Driven two-mode Jaynes–Cummings model: lowest level of a sector

A doublet (σz = ±1, σ₊ = σ₋† = |↑⟩⟨↓|) couples to untruncated oscillators a and b. In units of a's quantum,
H = a†a + 1.5b†b + 0.25σz + 0.1(abσ₊ + a†b†σ₋) + 1.5(σ₊ + σ₋).
Enclose the lowest energy E among the states that H connects to |0,0,↓⟩ (no quanta in a, none in b).

Bounds are rounded outwards (lower ones down, upper ones up). Gaps, misses and percentage errors come from the printed numbers.

abσ₊ annihilates |0,0,↓⟩, and σ₊ and a†b†σ₋ alternately generate |0,0,↓⟩, |0,0,↑⟩, |1,1,↓⟩, |1,1,↑⟩, |2,2,↓⟩, …. In this chain d(n) = ⟨n|H|n⟩ and β(n) = ⟨n−1|H|n⟩², counting sites from 0.
|j,j,↓⟩: d(2j) = j + 1.5j − 0.25 = 2.5j − 0.25, β(2j) = 0.01j².
|j,j,↑⟩: d(2j+1) = j + 1.5j + 0.25 = 2.5j + 0.25, β(2j+1) = 2.25.
Thus d = −0.25, 0.25, 2.25, 2.75, 4.75, 5.25, 7.25, 7.75, … and β = 0, 2.25, 0.01, 2.25, 0.04, 2.25, 0.09, 2.25, ….

For any weight q > 0, a link can lower the energy by at most qψ(n)² + (β/q)ψ(n−1)², by a completed square. So H ≥ diag R, with R(n) = d(n) − q(n) − β(n+1)/q(n+1) and q(0) = 0. The weights q(2j) = j and q(2j+1) = 1.5 give
R(2j) = 2.5j − 0.25 − j − 1.5 = 1.5j − 1.75,
R(2j+1) = 2.5j + 0.25 − 1.5 − 0.01(j+1) = 2.49j − 1.26.
So R = −1.75, −1.26, −0.25, 1.23, 1.25, … and E ≥ R(0) = −1.75.

Now keep sites 0 to 3 exact. For the tail, q(2j) = 2j and q(2j+1) = 4 give
R(2j) = 2.5j − 0.25 − 2j − 0.5625 = 0.5j − 0.8125,
R(2j+1) = 2.5j + 0.25 − 4 − 0.005(j+1) = 2.495j − 3.755.
Beyond site 3, R(n) ≥ R(4) = 0.1875 ≥ x = −1.523, so there the pivots of H − x, eliminated inwards by p(n) = d(n) − x − β(n+1)/p(n+1), are at least q(n). From q(4) = 4, rounding down:
p(3): 4.273 − 0.04/4 → 4.263
p(2): 3.773 − 2.25/4.263 → 3.245
p(1): 1.773 − 0.01/3.245 → 1.769
p(0): 1.273 − 2.25/1.769 → 0.001
All are positive, so E ≥ −1.523. The state ψ = (20, −17, 1) has Σψ² = 690 and Σdψ² = −100 + 72.25 + 2.25 = −25.5, and the links subtract 2(340√2.25 + 17√0.01) ≥ 1023.4, so ⟨H⟩ ≤ (−25.5 − 1023.4)/690 ≤ −1.52.

The coupling lowers the level by S = d(0) − E ≈ 1.27. Each row is a separate certificate, whose pivots keep more digits than the worked ones.
last site kept | lower (pivots) | upper (chain cut there) | gap/S | time
1 | −1.5228 | −1.5206 | 0.0017 | 2 ms
2 | −1.52200 | −1.52179 | 1.7e-4 | 3 ms
3 | −1.52197929 | −1.52197879 | 3.9e-7 | 4 ms
4 | −1.521979142 | −1.521979110 | 2.5e-8 | 3 ms

The bound −1.75 misses by 18% of S, of which 90.2% is ⟨R⟩ − R(0) and 9.8% the dropped squares. Uncertified, ⟨a†a⟩ ≈ 4.46e-4, ⟨b†b⟩ ≈ 4.46e-4 and ⟨σz⟩ ≈ −0.164.

Second-order perturbation theory about site 0 gives −0.25 − 2.25/0.5 ≈ −4.750, which is too low by 254% of S. Fourth order adds (2.25/0.5²)(2.25/0.5 − 0.01/2.5) ≈ 40.464, and the sum, 35.714, is too high by 2932% of S.

With the couplings scaled by λ, new round weights, and the miss and S taken from each row's upper bound:
λ | bound from the least R | E | its miss/S
0.25 | −0.4750 | [−0.4508, −0.4507] | 12%
0.5 | −0.8125 | [−0.7909, −0.7908] | 4.0%
1.5 | −2.27500 | [−2.26671, −2.26670] | 0.41%
2 | −3.250 | [−3.016, −3.015] | 8.5%
3 | −4.750 | [−4.518, −4.517] | 5.5%